Two-dimensional C₂¹¹⁺ at a bond length of 0.2: a moment bootstrap for the energy, and which identities to add

An electron moves in the xz plane around two fixed nuclei on the z axis: A, of charge 6, at z = −0.1, and B, of charge 6, at z = 0.1. Its distances are a from A and b from B. E is the ground-state energy. In atomic units, without the constant Coulomb energy between A and B,
  H = −∇²/2 + V, with V = −6/a − 6/b.
A large variational calculation gives E ≈ −117.2296 (computed), and the continuum starts at 0. The task is to prove a lower bound without a basis set.

The configurations are |a − b| ≤ 0.2 ≤ a + b. Let c = (a² + b² − 0.04)/(2ab), the cosine of the angle between the directions to A and B. The lowest state is unique and has no nodes, so it is a function of a and b that is symmetric in a and b. With Δ = ∇²,
  |∇a|² = 1, |∇b|² = 1, ∇a·∇b = c, Δa = 1/a, Δb = 1/b.

Let ψ be the lowest state, ⟨X⟩ the mean of X with weight |ψ|², and g = ∇ ln ψ. For any function f, ⟨f(H − E)⟩ = 0, which after integrating by parts reads
  ⟨f|g|²/2 + f(V − E) − Δf/4⟩ = 0.
For any vector field Y, integrating by parts gives
  ⟨Y·g + div Y/2⟩ = 0,
where div(h∇v) = ∇h·∇v + hΔv. Here Y and ∇f must stay bounded near the charges, have no jumps, and grow at most like a power, so that no boundary term is left. The bootstrap keeps a few of these identities, forgets that they come from a wave function, and allows any probability distribution of the configuration and of g that satisfies them. The bound is the lowest energy of any allowed distribution. An identity that this distribution already satisfies can't improve it alone. One that it violates may not either, if other distributions tie with it. To prove a bound, add the identities with multipliers, so that f and Y become sums. Completing the square in g gives
  ⟨f(V − E) − Δf/4 + div Y/2 − |Y|²/(2f)⟩ ≤ 0, provided that f ≥ 0.
So if the function in these brackets is nowhere negative with E₀ in place of E, then (E − E₀)⟨f⟩ ≥ 0, and E ≥ E₀. “Proved” means that this was verified rigorously for all configurations by Bernstein subdivision. Proved bounds are rounded down, and the gaps and their percentages come from the bounds and E as printed. Limits are for ε → 0⁺, and a vanishing probability can still add to a mean that is large there. The distributions are rounded, so they meet even the kept identities only to within about 3% of their terms.

Each round scans a list of 16 simple identities for single additions, taking each f with its matching Y. It also looks for groups, by adding all the identities up to some degree and, if they gain, dropping the least useful in turn. It sets aside additions that gain too little, are numerically doubtful, or would bring more than 6 new identities or 17 in all. Of the rest it keeps the one with the largest estimate of ln(old gap/new gap)/(n + 1), even if another has a better bound. Here n is the number of identities added, and the gap is to the computed E. Any other additions shown are picked afterwards, and only if their bounds are worse and don't nearly tie. The tests on the distributions also come afterwards, and play no part in the choice.

Start with (1) and (2):
  (1) f = 1: ⟨|g|²⟩/2 − 6⟨1/a⟩ − 6⟨1/b⟩ − E = 0.
  (2) Y = ∇a + ∇b: ⟨∇a·g⟩ + ⟨∇b·g⟩ + ⟨1/a⟩/2 + ⟨1/b⟩/2 = 0.
With f = 1 and Y = 12∇a + 12∇b, E ≥ −288 is proved, which leaves a gap of 170 to the computed E.
The allowed distribution with the lowest energy is about this one (computed), which no wave function has:
  probability 1 at a = 0.3, b = 0.1 (on the axis, on the side of B), with g = −12∇a − 12∇b
  probability 83ε at a = 0.2 + ε, b = ε (at B), with g = −12∇a − 12∇b

Round 1. Some of the candidate identities, tested on this distribution with E = −288:
  (3) f = a + b: ⟨(a + b)|g|²⟩/2 − ⟨1/a⟩/4 − ⟨1/b⟩/4 − 12 − 6⟨a/b⟩ − 6⟨b/a⟩ − E⟨a + b⟩ = 0.
    Here the left side is 115 − 0.8 − 23 − 12 − 118 − 2 + 115 ≈ 74.
  (4) Y = a∇b + b∇a: ⟨b∇a·g⟩ + ⟨a∇b·g⟩ + ⟨a/b⟩/2 + ⟨b/a⟩/2 + ⟨c⟩ = 0.
    Here the left side is −2.40 − 7.20 + 9.80 + 0.17 + 1.00 ≈ 1.37.
Adding identities to those kept so far would give (computed):
  (3) and (4): E ≥ −131
Keep (3) and (4). Leaving one of them out would give, for example (computed):
  (3) alone: no gain (meaning under about 1% of what is left to gain)
With f = 1 + 13a + 13b and Y = (12.2 + 200b)∇a + (12.2 + 200a)∇b, E ≥ −131.5 is proved, which leaves a gap of 14.
The allowed distribution with the lowest energy is about this one (computed), which no wave function has:
  probability 0.56 at a = 0.257, b = 0.057 (on the axis, on the side of B), with g = −4.64∇a − 12.5∇b
  probability 0.44 at a = 0.182, b = 0.018 (between A and B, on the side of B), with g = −4.39∇a − 13.5∇b

Round 2. Some of the candidate identities, tested on this distribution with E = −131.5:
  (5) f = ab: ⟨ab|g|²⟩/2 − ⟨a/b⟩/4 − ⟨b/a⟩/4 − 6⟨a⟩ − 6⟨b⟩ − ⟨c⟩/2 − E⟨ab⟩ = 0.
    Here the left side is 1.26 − 1.74 − 0.04 − 1.34 − 0.24 − 0.06 + 1.27 ≈ −0.89.
  (6) Y = ab∇a + ab∇b: ⟨ab∇a·g⟩ + ⟨ab∇b·g⟩ + ⟨a⟩ + ⟨b⟩ + ⟨ac⟩/2 + ⟨bc⟩/2 = 0.
    Here the left side is −0.127 − 0.154 + 0.224 + 0.040 + 0.032 + 0.012 ≈ 0.027.
  (7) f = a²b + ab²: ⟨(a²b + ab²)|g|²⟩/2 − ⟨a²/b⟩/4 − ⟨a⟩ − ⟨b²/a⟩/4 − ⟨b⟩ − 6⟨a²⟩ − 12⟨ab⟩ − ⟨ac⟩ − 6⟨b²⟩ − ⟨bc⟩ − E⟨a²b + ab²⟩ = 0.
    Here the left side is 0.390 − 0.365 − 0.224 − 0.002 − 0.040 − 0.309 − 0.116 − 0.064 − 0.012 − 0.024 + 0.377 ≈ −0.389.
  (8) Y = a²b∇b + ab²∇a: ⟨ab²∇a·g⟩ + ⟨a²b∇b·g⟩ + ⟨a²⟩ + ⟨b²⟩ + 2⟨abc⟩ = 0.
    Here the left side is −0.0078 − 0.0385 + 0.0516 + 0.0020 + 0.0135 ≈ 0.0208.
  (9) Y = a²b∇a + ab²∇b: ⟨a²b∇a·g⟩ + ⟨ab²∇b·g⟩ + 3⟨ab⟩ + ⟨a²c⟩/2 + ⟨b²c⟩/2 = 0.
    Here the left side is −0.0337 − 0.0083 + 0.0289 + 0.0112 + 0.0008 ≈ −0.0011.
  (10) Y = a∇a + b∇b: ⟨a∇a·g⟩ + ⟨b∇b·g⟩ + 2 = 0.
    Here the left side is −1.74 − 0.62 + 2.00 ≈ −0.36.
Adding identities to those kept so far would give (computed):
  (5) and (6): no gain
  (7), (8) and (9): E ≥ −120.9
  (10): E ≥ −126.4
Keep (7), (8) and (9). Leaving one of them out would give, for example (computed):
  (7) and (8) alone: no gain
  (7) and (9) alone: no gain
With f = 1 + 10.2a + 10.2b and Y = (10.73 + 155b − 2200a²b + 2200ab²)∇a + (10.73 + 155a + 2200a²b − 2200ab²)∇b, E ≥ −121.1 is proved, which leaves a gap of 3.9.

Round 3. Some of the candidate identities:
  (11) Y = a²∇a + b²∇b: ⟨a²∇a·g⟩ + ⟨b²∇b·g⟩ + 3⟨a⟩/2 + 3⟨b⟩/2 = 0.
  (12) Y = a²∇b + b²∇a: ⟨b²∇a·g⟩ + ⟨a²∇b·g⟩ + ⟨a²/b⟩/2 + ⟨b²/a⟩/2 + ⟨ac⟩ + ⟨bc⟩ = 0.
Adding identities to those kept so far would give (computed):
  (10): E ≥ −120.5
  (5) and (6): E ≥ −119.2
  (11): E ≥ −120.8
  (12): E ≥ −120.8
Keep (5) and (6). Leaving one of them out would give, for example (computed):
  (6) alone: E ≥ −120.8
  (5) alone: E ≥ −120.7
With f = 1 + 9.17a + 9.17b − 80ab + 68a²b + 68ab² and Y = (9.965 + 110b − 500ab + 200a²b + 700ab²)∇a + (9.965 + 110a − 500ab + 700a²b + 200ab²)∇b, E ≥ −119.3 is proved, which leaves a gap of 2.1.
The allowed distribution with the lowest energy is about this one (computed), which no wave function has:
  probability 0.44 at a = 0.152, b = 0.048 (between A and B, on the side of B), with g = −5.13∇a − 10.2∇b
  probability 0.28 at a = 0.22, b = 0.02 (on the axis, on the side of B), with g = −3.5∇a − 11.2∇b
  probability 0.28 at a = 0.27, b = 0.14 (on the side of B), with g = −4.38∇a − 10.4∇b

Round 4. Some of the candidate identities, tested on this distribution with E = −119.3:
  (10) as above.
    Here the left side is −1.44 − 0.72 + 2.00 ≈ −0.16.
Adding identities to those kept so far would give (computed):
  (10): E ≥ −118.66
Keep (10). With f = 1 + 5.466a + 5.466b − 65ab + 73.2a²b + 73.2ab² and Y = (8.885 − 11a + 70b − 400ab + 500a²b + 600ab²)∇a + (8.885 + 70a − 11b − 400ab + 600a²b + 500ab²)∇b, E ≥ −118.7 is proved, which leaves a gap of 1.5.
The allowed distribution with the lowest energy is about this one (computed), which no wave function has:
  probability 0.473 at a = 0.232, b = 0.105 (on the side of B), with g = −4.46∇a − 10.2∇b
  probability 0.36 at a = 0.1625, b = 0.0375 (between A and B, on the side of B), with g = −4.43∇a − 10.1∇b
  probability 0.16 at a = 0.2147, b = 0.0147 (on the axis, on the side of B), with g = −3.2∇a − 10.9∇b
  probability 0.005 at a = 0.35, b = 0.35 (in the midplane), with g = −8.82∇a − 8.82∇b
  probability 0.002 at a = 0.56, b = 0.36 (on the axis, on the side of B), with g = −7.27∇a − 10.4∇b

Round 5. Some of the candidate identities, tested on this distribution with E = −118.7:
  (13) Y = a³∇a + b³∇b: ⟨a³∇a·g⟩ + ⟨b³∇b·g⟩ + 2⟨a²⟩ + 2⟨b²⟩ = 0.
    Here the left side is −0.0803 − 0.0121 + 0.0872 + 0.0133 ≈ 0.0081.
  (12) as above.
    Here the left side is −0.063 − 0.496 + 0.501 + 0.014 + 0.034 + 0.016 ≈ 0.006.
Adding identities to those kept so far would give (computed):
  (13): E ≥ −118.36
  (12): E ≥ −118.53
Keep (13). With f = 1 + 3.823a + 3.823b − 40ab + 33.2a²b + 33.2ab² and Y = (8.47 − 18a + 56.5b − 240ab + 80a³ − 70a²b + 440ab²)∇a + (8.47 + 56.5a − 18b − 240ab + 440a²b − 70ab² + 80b³)∇b, E ≥ −118.4 is proved, which leaves a gap of 1.2.
One more round was tried, but did not end in a better proved bound.

With 11 identities, the gap is 0.69% of the first one, and 1.0% of the binding energy.